Do the charges −1, −0.95 and 1.05 bind at masses 1, 1/2 and 0.1?

In the 3D continuum (ħ = 1), three particles with masses 1, 1/2 and 0.1 and charges −1, −0.95 and 1.05 have
H = p₁²/2 + p₂² + 5p₃² + 0.95/r₁₂ − 1.05/r₁₃ − 0.9975/r₂₃.
E is the bottom of the spectrum at zero total momentum.

Final and intermediate bounds are rounded outwards (lower ones down, upper ones up), with their coefficients rounded in the safe direction. Percentages come from the printed numbers.

1. The threshold. The atom 13 has reduced mass 1/11 and energy −441/8800 and the atom 23 has reduced mass 1/12 and energy −0.04145859375, so binding means E < −441/8800 ≈ −0.050114. Far away, particle 2 feels −0.0475/r, which guarantees some binding but not how much.

2. One exponential. Any state's mean energy bounds E from above. Put r₁₂ = x + y, r₁₃ = x + z, r₂₃ = y + z, with volume r₁₂r₁₃r₂₃ dx dy dz. For the weight exp(−αx − βy − γz), let Π = αβγ. In units of 1/Π³, the overlap (the integral of 1) is 2(α + β + γ)(αβ + αγ + βγ) − 4Π, and the integral of 1/r₁₂ is 2α²β² + (α + β + γ)Π. By parts, ψ = e^(−F) has ⟨p²⟩ = ⟨∇²F⟩/2. Between two exponentials with exponents a, b and a′, b′ at a particle, its p² gives (a + b)(a′ + b′) − (ab′ + a′b)(1 − cos θ), with θ the angle there, and the integral of 1 − cos θ₁ is 4α²(β + γ). Take ψ = exp(−r₁₂/2 − 6r₁₃).
ψ² has (α, β, γ) = (13, 1, 12), Π = 156 and overlap 2·26·181 − 4·156 = 8788. 1/r₁₂ gives 2·13² + 4056 = 4394, 1/r₁₃ gives 2·156² + 4056 = 52728 and 1/r₂₃ gives 2·12² + 4056 = 4344.
Then p₁² gives (1/2)·4394 + 6·52728 = 318565, p₂² gives (1/2)·4394 = 2197 and p₃² gives 6·52728 = 316368. The kinetic energy is (1/2)·318565 + 2197 + 5·316368 = 3486639/2 and the net attraction is −0.95·4394 + 1.05·52728 + 0.9975·4344 = 55523.24.
Multiplying the exponents by λ gives ⟨H⟩ ≤ 198.375λ² − 6.31807λ. At λ ≈ 0.01592, E ≤ −6.31807²/(4·198.375) ≤ −0.050306. That is 0.38% below −441/8800.

3. Two exponentials. Take ψ = φ + χ, with φ = exp(−r₁₂ − 8r₁₃ − r₂₃) and χ = exp(−4r₁₃ − 8r₂₃).
φ² has (α, β, γ) = (18, 4, 18), Π = 1296 and overlap 2·40·468 − 4·1296 = 32256. 1/r₁₂ gives 2·72² + 51840 = 62208, 1/r₁₃ gives 2·324² + 51840 = 261792 and 1/r₂₃ gives 2·72² + 51840 = 62208.
Then p₁² gives 62208 + 8·261792 = 2156544, p₂² gives 62208 + 62208 = 124416 and p₃² gives 8·261792 + 62208 = 2156544. The kinetic energy is (1/2)·2156544 + 124416 + 5·2156544 = 11985408 and the net attraction is −0.95·62208 + 1.05·261792 + 0.9975·62208 = 277836.48.
φχ has (α, β, γ) = (13, 10, 21), Π = 2730 and overlap 2·44·613 − 4·2730 = 43024. 1/r₁₂ gives 2·130² + 120120 = 153920, 1/r₁₃ gives 2·273² + 120120 = 269178 and 1/r₂₃ gives 2·210² + 120120 = 208320. The three 1 − cos θ give 20956, 13600 and 40572.
Then p₁² gives 36·43024 − 4·20956 = 1465040, p₂² gives 16·43024 − 8·13600 = 579584 and p₃² gives 108·43024 − 68·40572 = 1887696. The kinetic energy is (1/2)·1465040 + 579584 + 5·1887696 = 10750584 and the net attraction is −0.95·153920 + 1.05·269178 + 0.9975·208320 = 344212.1.
χ² has (α, β, γ) = (8, 16, 24), Π = 3072 and overlap 2·48·704 − 4·3072 = 55296. 1/r₁₂ gives 2·128² + 147456 = 180224, 1/r₁₃ gives 2·192² + 147456 = 221184 and 1/r₂₃ gives 2·384² + 147456 = 442368.
Then p₁² gives 4·221184 = 884736, p₂² gives 8·442368 = 3538944 and p₃² gives 4·221184 + 8·442368 = 4423680. The kinetic energy is (1/2)·884736 + 3538944 + 5·4423680 = 26099712 and the net attraction is −0.95·180224 + 1.05·221184 + 0.9975·442368 = 502292.48.
Relative to φ², the other two have the weights 2·(216/455)³ ≈ 0.2139721 and (27/64)³ ≈ 0.07508469. The sums are about 45613.82 for the norm, 16245420 for the kinetic energy and 389202.7 for the attraction.
Multiplying the exponents by λ gives ⟨H⟩ ≤ 356.152λ² − 8.53256λ. At λ ≈ 0.01198, E ≤ −8.53256²/(4·356.152) ≤ −0.051104.

Result: E ≤ −0.051104. The system is bound by at least 0.051104 − 441/8800 ≥ 0.000990, or about 2.0% of the atom's binding energy. A large basis gives −0.053263 (uncertified), so the proof finds about 31% of the binding.
Step 3's state has ⟨1/r₁₂⟩ ≤ 0.0286, ⟨1/r₁₃⟩ ≈ 0.0882 and ⟨1/r₂₃⟩ ≈ 0.0368. So it stays below −441/8800 while the coefficient of 1/r₁₂ is under 0.95 + 0.000990/0.0286 ≥ 0.984.

Second case. Three particles with masses 1, 1/2 and 0.1 and charges −1, −1.05 and 1.05 have
H = p₁²/2 + p₂² + 5p₃² + 1.05/r₁₂ − 1.05/r₁₃ − 1.1025/r₂₃.

1. The threshold. The atom 13 has reduced mass 1/11 and energy −441/8800 and the atom 23 has reduced mass 1/12 and energy −0.05064609375, so binding means E < −0.05064609375.

2. One exponential. Take ψ = exp(−r₁₂/2 − 13r₂₃/2).
ψ² has (α, β, γ) = (1, 14, 13), Π = 182 and overlap 2·28·209 − 4·182 = 10976. 1/r₁₂ gives 2·14² + 5096 = 5488, 1/r₁₃ gives 2·13² + 5096 = 5434 and 1/r₂₃ gives 2·182² + 5096 = 71344.
Then p₁² gives (1/2)·5488 = 2744, p₂² gives (1/2)·5488 + (13/2)·71344 = 466480 and p₃² gives (13/2)·71344 = 463736. The kinetic energy is (1/2)·2744 + 466480 + 5·463736 = 2786532 and the net attraction is −1.05·5488 + 1.05·5434 + 1.1025·71344 = 78600.06.
Multiplying the exponents by λ gives ⟨H⟩ ≤ 253.875λ² − 7.16108λ. At λ ≈ 0.01410, E ≤ −7.16108²/(4·253.875) ≤ −0.050498. That is 0.29% above −0.05064609375.

3. Two exponentials. Take ψ = φ + 0.9χ, with φ = exp(−r₁₂ − 9r₁₃ − 2r₂₃) and χ = exp(−r₁₂ − 2r₁₃ − 9r₂₃).
φ² has (α, β, γ) = (20, 6, 22), Π = 2640 and overlap 2·48·692 − 4·2640 = 55872. 1/r₁₂ gives 2·120² + 126720 = 155520, 1/r₁₃ gives 2·440² + 126720 = 513920 and 1/r₂₃ gives 2·132² + 126720 = 161568.
Then p₁² gives 155520 + 9·513920 = 4780800, p₂² gives 155520 + 2·161568 = 478656 and p₃² gives 9·513920 + 2·161568 = 4948416. The kinetic energy is (1/2)·4780800 + 478656 + 5·4948416 = 27611136 and the net attraction is −1.05·155520 + 1.05·513920 + 1.1025·161568 = 554448.72.
φχ has (α, β, γ) = (13, 13, 22), Π = 3718 and overlap 2·48·741 − 4·3718 = 56264. 1/r₁₂ gives 2·169² + 178464 = 235586, 1/r₁₃ gives 2·286² + 178464 = 342056 and 1/r₂₃ gives 2·286² + 178464 = 342056. The three 1 − cos θ give 23660, 23660 and 50336.
Then p₁² gives 30·56264 − 11·23660 = 1427660, p₂² gives 30·56264 − 11·23660 = 1427660 and p₃² gives 121·56264 − 85·50336 = 2529384. The kinetic energy is (1/2)·1427660 + 1427660 + 5·2529384 = 14788410 and the net attraction is −1.05·235586 + 1.05·342056 + 1.1025·342056 = 488910.24.
χ² has (α, β, γ) = (6, 20, 22), Π = 2640 and overlap 2·48·692 − 4·2640 = 55872. 1/r₁₂ gives 2·120² + 126720 = 155520, 1/r₁₃ gives 2·132² + 126720 = 161568 and 1/r₂₃ gives 2·440² + 126720 = 513920.
Then p₁² gives 155520 + 2·161568 = 478656, p₂² gives 155520 + 9·513920 = 4780800 and p₃² gives 2·161568 + 9·513920 = 4948416. The kinetic energy is (1/2)·478656 + 4780800 + 5·4948416 = 29762208 and the net attraction is −1.05·155520 + 1.05·161568 + 1.1025·513920 = 572947.2.
Relative to φ², the other two have the weights 1.8·(120/169)³ ≈ 0.6444009 and 0.81·1³ = 0.81. The sums are about 137384.9 for the norm, 61248190 for the kinetic energy and 1333590 for the attraction.
Multiplying the exponents by λ gives ⟨H⟩ ≤ 445.815λ² − 9.70696λ. At λ ≈ 0.01089, E ≤ −9.70696²/(4·445.815) ≤ −0.052838.

Result: E ≤ −0.052838. The system is bound by at least 0.052838 − 0.05064609375 ≥ 0.002191, or about 4.3% of the atom's binding energy, which step 2's state missed. A large basis gives −0.055915 (uncertified), so the proof finds about 42% of the binding.
Step 3's state has ⟨1/r₁₂⟩ ≤ 0.0344, ⟨1/r₁₃⟩ ≈ 0.0686 and ⟨1/r₂₃⟩ ≈ 0.0633. So it stays below −0.05064609375 while the coefficient of 1/r₁₂ is under 1.05 + 0.002191/0.0344 ≥ 1.113.